⁸⁴Mo in the p1/2–g9/2 shell model with a surface delta force, spin 2

⁸⁴Mo is modelled as four protons and four neutrons outside an inert ⁷⁶Sr core, in the finite basis of the orbits 1p1/2 and 0g9/2 at ε = 0 and 0.9 MeV. They interact only through the surface delta force −4πA δ(Ω₁₂), with all radial integrals set to 1 and A = 0.3 MeV. Bound E, the lowest of the 804 levels with spin I = 2 and either parity.

Bounds are rounded outwards (lower ones down, upper ones up). Gaps come from the printed numbers, and each set of other percentages is rounded to sum to 100%.

Diagonal elements of the interaction V, in MeV:
p1/2–p1/2, J = 0, 1: −0.30, −0.30
p1/2–g9/2, J = 4, 5: −0.60, −0.33 (T = 0) and 0, −0.27 (T = 1)
g9/2–g9/2, J = 0…9: −1.50, −0.77, −0.36, −0.34, −0.19, −0.27, −0.11, −0.30, −0.06, −0.54
Between J = 0 pairs in p1/2, g9/2, V ≈ [−0.30, −0.67; −0.67, −1.50].

Average over all determinants of protons (p1/2)² (g9/2)², neutrons (p1/2)² (g9/2)². Pair counts times means of the unrounded V, isospin 0 then 1, are 3·(−0.300) + 3·(−0.300) for p1/2–p1/2, 4·(−0.450) + 12·(−0.150) for p1/2–g9/2 and 2.2·(−0.409) + 3.8·(−0.167) for g9/2–g9/2. With Σε = 3.6, this centroid, taken without regard to spin, is −3.33.

H is the sum over 28 pairs of V + (ε₁ + ε₂)/7, whose lowest eigenvalues, with their (J, T), are at least −1.592 (0⁺, 1), −0.775 (1⁺, 0), −0.472 (4⁻, 0) and −0.288 (9⁺, 0). So E ≥ 28·(−1.592) ≥ −44.58. By Yang's bound one pair state holds at most 8·18/(2·24) = 3 pairs, so filling the multiplets gives E ≥ 9·(−1.592) + 9·(−0.775) + 10·(−0.472) ≥ −26.03.

Minimizing ⟨H⟩ over two-body density matrices that obey necessary conditions gives a lower bound. Coupled to good angular momentum, the matrix has 18 entries, with ⟨I²⟩ = 6 (which fixes the spin only on average). D, Q and G require ⟨O†O⟩ ≥ 0 for O = aa, a†a† and a†a, and T1 and T2 require ⟨O†O + OO†⟩ ≥ 0 for a†a†a† and a†a†a, in blocks labelled by the rank, parity and isospin of O. Where a row's optimum clearly violates a block not yet imposed, one is named.
conditions | blocks, largest size | E ≥ | gap | violated eigenvalue | time
D | 14, 2 | −30.33 | 711% | G(1⁺, 0): −3.2 | 7 ms
DQ | 28, 2 | −30.32 | 711% | G(1⁺, 0): −3.0 | 20 ms
DG | 38, 2 | −9.16 | 75% | Q(1⁺, 0): −0.17 | 20 ms
DQG | 52, 2 | −8.96 | 69% | T1(1/2⁻, 1/2): −0.21 | 20 ms
+T1 | 93, 5 | −8.88 | 67% | T2(5/2⁺, 1/2): −0.11 | 60 ms
+T2 | 140, 16 | −7.94 | 38% | – | 0.1 s
From above, diagonalization in the better parity sector (7,190 states, 0.3 s) gives −6.66. So −7.94 ≤ E ≤ −6.66 MeV, with the lower bound from the +T2 row, whose own certificate isn't printed. Gaps to that upper bound are shares of 3.33 MeV, the trial state's gain below the centroid.

In the trial state, the DQG certificate's squares make up its gap of 2.30 MeV (G 90%, D 6%, Q 4%). Of its 24 G blocks, these matter most. Listed, from unrounded values, are the lowest eigenvalue at the DQ optimum, the MeV lost if the block is dropped, its squares' value in the trial state, and the main transitions in its leading square.
block | eigenvalue | loss | value | transitions
(0⁺, 1) | −0.34 | 5.2 | 0.002 | 80% g9/2→g9/2, 20% p1/2→p1/2
(1⁺, 1) | −0.89 | 1.3 | 0.31 | 80% g9/2→g9/2, 20% p1/2→p1/2
(3⁺, 0) | −0.50 | 0.72 | 0.29 | 100% g9/2→g9/2
(5⁻, 0) | −1.56 | 0.69 | 0.44 | 65% g9/2→p1/2, 35% p1/2→g9/2
(1⁺, 0) | −3.00 | 0.56 | 0.05 | 92% g9/2→g9/2, 8% p1/2→p1/2
(5⁺, 0) | −0.75 | 0.41 | 0.43 | 100% g9/2→g9/2
(7⁺, 0) | −0.79 | 0.19 | 0.43 | 100% g9/2→g9/2
(4⁻, 0) | −1.56 | 0.15 | 0.11 | 75% g9/2→p1/2, 25% p1/2→g9/2

The orbits' occupations (uncertified), and the number of pairs in the fullest J = 0 isotriplet:
optimum | p1/2 | g9/2 | pairs
DQ | 2.00 | 6.00 | 17.93
DQG | 2.16 | 5.84 | 3.38
+T1 | 2.64 | 5.36 | 3.42
+T2 | 2.97 | 5.03 | 3.31
diagonalization | 3.11 | 4.89 | 2.70

The lowest level of each of these spins, with the same H, has these two lower bounds and upper bound:
I | DQG | +T2 | E ≤
0 | −8.96 | −7.88 | −7.82
2 | −8.96 | −7.94 | −6.66
4 | −8.93 | −7.81 | −6.29
6 | −8.85 | −7.60 | −6.09
8 | −8.68 | −7.31 | −5.98
10 | −8.44 | −6.93 | −4.53
These figures can't order I = 2 against I = 0. Above the I = 0 level, I = 4 lies at 0.01 to 1.59, I = 6 lies at 0.22 to 1.79 and I = 8 lies at 0.51 to 1.90 MeV, and I = 10 lies above it too. A mixture of the I = 0 and 8 trial states has the same ⟨I²⟩ as I = 2 and an energy of at most −7.66, so no further positivity condition could lift that spin's bound above that energy.